A one-dimensional cluster ABCD with contact forces

The real line holds one particle A of mass 1, one particle B of mass 1, one particle C of mass 2 and one particle D of mass 4. H = Σpᵢ²/2mᵢ + Σgᵢⱼδ(xᵢ − xⱼ) over six pairs (ħ = 1), where g(AB) = 1, g(AC) = −1, g(AD) = −2, g(BC) = 1, g(BD) = −4 and g(CD) = −1. Is ABCD stable, and where is the bottom E of its spectrum?

Decimal bounds, including those on the margin of stability, are rounded outwards (lower ones down, upper ones up). Percentages come from the printed bounds.

A pair of reduced mass μ has the cusp exp(−κ|x|), with κ = −μg: κ(AB) = −1 × 1/2 = −1/2, κ(AC) = 1 × 2/3 = 2/3, κ(AD) = 2 × 4/5 = 8/5, κ(BC) = −1 × 2/3 = −2/3, κ(BD) = 4 × 4/5 = 16/5 and κ(CD) = 1 × 4/3 = 4/3. So AC is bound at −½ × 2/3 × 1 = −1/3, AD is bound at −½ × 8/5 × 2 = −8/5, BD is bound at −½ × 16/5 × 4 = −32/5 and CD is bound at −½ × 4/3 × 1 = −2/3.

Hall–Post: the internal kinetic energy is the sum of the pairs' relative ones with weights (mᵢ + mⱼ)/8, and each weight divides that pair's energy. Dropping the AB and BC repulsion leaves E ≥ −(1/3)/(3/8) − (8/5)/(5/8) − (32/5)/(5/8) − (2/3)/(3/4) = −656/45 ≥ −14.5778.

Barta: E is at least the least Hψ/ψ of any positive ψ. The product ψ of the six cusps cancels every δ, and decays in each gap at the rate a = Σκ of the pairs spanning it. With vᵢ = −∂ᵢ ln ψ/mᵢ, the twelve orderings up to reflection have
ordering | a | v | Hψ/ψ = −Σ½mv² | probability
ABCD | 53/30, 24/5, 92/15 | −53/30, −91/30, −2/3, 23/15 | −10177/900 | 0.0218
ABDC | 53/30, 24/5, 4/3 | −53/30, −91/30, 13/15, 2/3 | −7297/900 | 0.1003
ACBD | 53/30, 53/30, 92/15 | −53/30, 0, −131/30, 23/15 | −4739/300 | 0.0593
ACDB | 53/30, 53/30, 61/30 | −53/30, 0, −1/15, 61/30 | −1091/300 | 0.1787
ADBC | 53/30, 47/10, 4/3 | −53/30, −11/15, 101/30, 2/3 | −7873/900 | 0.1024
ADCB | 53/30, 47/10, 61/30 | −53/30, −11/15, 4/3, 61/30 | −5833/900 | 0.0672
BACD | 61/30, 24/5, 92/15 | −61/30, −83/30, −2/3, 23/15 | −9937/900 | 0.0189
BADC | 61/30, 24/5, 4/3 | −61/30, −83/30, 13/15, 2/3 | −7057/900 | 0.0872
BCAD | 61/30, 47/10, 92/15 | −61/30, −4/3, −43/30, 23/15 | −8617/900 | 0.0194
BDAC | 61/30, 53/30, 4/3 | −61/30, 1/15, 13/30, 2/3 | −2353/900 | 0.2368
CABD | 4/3, 53/30, 92/15 | −2/3, −13/30, −131/30, 23/15 | −13297/900 | 0.0785
CBAD | 4/3, 47/10, 92/15 | −2/3, −101/30, −43/30, 23/15 | −10657/900 | 0.0295
The least value, in ACBD, proves E ≥ −4739/300 ≥ −15.7967. The probabilities go as 1/Πa, and averaging with their unrounded values gives E ≤ −7.1837.

The v need not be a gradient. Squaring ∂ᵢ + mᵢvᵢ proves E ≥ −max Σ½mv² whenever the separation speeds of two neighbours, before and after their exchange, add up to at least −2g: −2 for AB, 2 for AC, 4 for AD, −2 for BC, 8 for BD and 2 for CD. The optimum rounds to this, with v reversed and negated in mirror images.
ordering | v | Σ½mv²
ABCD | −1.3, −2.3, −0.9, 1.36 | 7.9992
ABDC | −1.41, −3.21, 0.86, 0.6 | 7.9853
ACBD | −1.21, 0.18, −3.22, 1.01 | 7.98885
ACDB | −1.9, −0.13, −0.33, 3.44 | 7.9565
ADBC | −1.72, −0.63, 3.3, 0.49 | 7.9581
ADCB | −2.12, −0.76, 1.44, 2.25 | 8.00725
BACD | −1.47, −2.47, −0.64, 1.31 | 7.9727
BADC | −2.34, −2.54, 0.8, 0.85 | 7.9661
BCAD | −1.61, −1.4, −1.23, 1.41 | 7.9887
BDAC | −3.6, 0.17, 0.83, 1.06 | 8.00585
CABD | −0.74, −0.13, −3.06, 1.17 | 7.97565
CBAD | −0.38, −2.59, −1.66, 1.25 | 8.00125
In ACDB, for instance, AC has 1.77 + 0.23 = 2 with CADB, CD has −0.2 + 2.2 = 2 with ADCB and DB has 3.77 + 4.23 = 8 with ACBD. Hence E ≥ −8.00725.

For an upper bound, let the rate in a gap depend freely on the two groups that it separates: a = 1.7 for A–BCD, 2.9 for B–ACD, 1.4 for C–ABD, 5.3 for D–ABC, 4.8 for AB–CD, 2 for AC–BD and 4.5 for AD–BC.
ordering | probability, rounded to sum to 1 | v | Σ½mv² | contacts Σga
ABCD | 0.0327 | −1.7, −3.1, −0.25, 1.325 | 9.824 | 1.7 + 4.8 − 5.3 = 1.2
ABDC | 0.1240 | −1.7, −3.1, 0.85, 0.7 | 8.185 | 1.7 − 19.2 − 1.4 = −18.9
ACBD | 0.0786 | −1.7, −0.15, −3.3, 1.325 | 10.42 | −1.7 + 2 − 21.2 = −20.9
ACDB | 0.1437 | −1.7, −0.15, −0.225, 2.9 | 5.774 | −1.7 − 2 − 11.6 = −15.3
ADBC | 0.1323 | −1.7, −0.7, 3.1, 0.7 | 7.720 | −3.4 − 18 + 1.4 = −20
ADCB | 0.0639 | −1.7, −0.7, 0.8, 2.9 | 7.270 | −3.4 − 4.5 + 2.9 = −5
BACD | 0.0192 | −2.9, −1.9, −0.25, 1.325 | 9.584 | 2.9 − 4.8 − 5.3 = −7.2
BADC | 0.0727 | −2.9, −1.9, 0.85, 0.7 | 7.945 | 2.9 − 9.6 − 1.4 = −8.1
BCAD | 0.0205 | −2.9, −0.8, −0.8, 1.325 | 8.676 | 2.9 − 4.5 − 10.6 = −12.2
BDAC | 0.1745 | −2.9, 0.225, 0.6, 0.7 | 4.976 | −11.6 − 4 − 1.4 = −17
CABD | 0.0955 | −0.7, −0.6, −3.3, 1.325 | 9.626 | −1.4 + 2 − 21.2 = −20.6
CBAD | 0.0424 | −0.7, −3.1, −0.8, 1.325 | 9.126 | 1.4 + 4.5 − 10.6 = −4.7
The unrounded entries give E ≤ −7.6350, and sums of 3, 8 and 24 such functions give −7.6783, −7.7258 and −7.7557 (1.3 s).

Against E ≤ −7.7557, relative gaps are 88% for Hall–Post, 104% for Barta and 2.9% for the unrounded v, whose bound is −7.9804 (30 ms). Dropping the AB repulsion lowers that to −8.915. Dropping the BC repulsion lowers that to −8.796. Uncertified, the optimum's multipliers (and the trial state) give probability 0.126 (0.163) to BDAC, 0.140 (0.140) to ACDB and 0.136 (0.134) to ADBC, the trial state's three likeliest orderings, while ⟨δ⟩ is 0.74 (0.85) for AB, 1.01 (0.96) for AC, 1.46 (1.40) for AD, 0.54 (0.70) for BC, 3.04 (3.05) for BD and 1.16 (1.14) for CD.

The same bound on the fragments gives thresholds of at least −7.1776 for C + ABD, −101/15 for AC + BD, at least −6.4888 for A + BCD, at least −3.3186 for B + ACD, −8/5 for AD + BC, −2/3 for AB + CD and at least −0.3334 for D + ABC. So ABCD is stable, by at least 0.5781, or about 7.5% of |E|.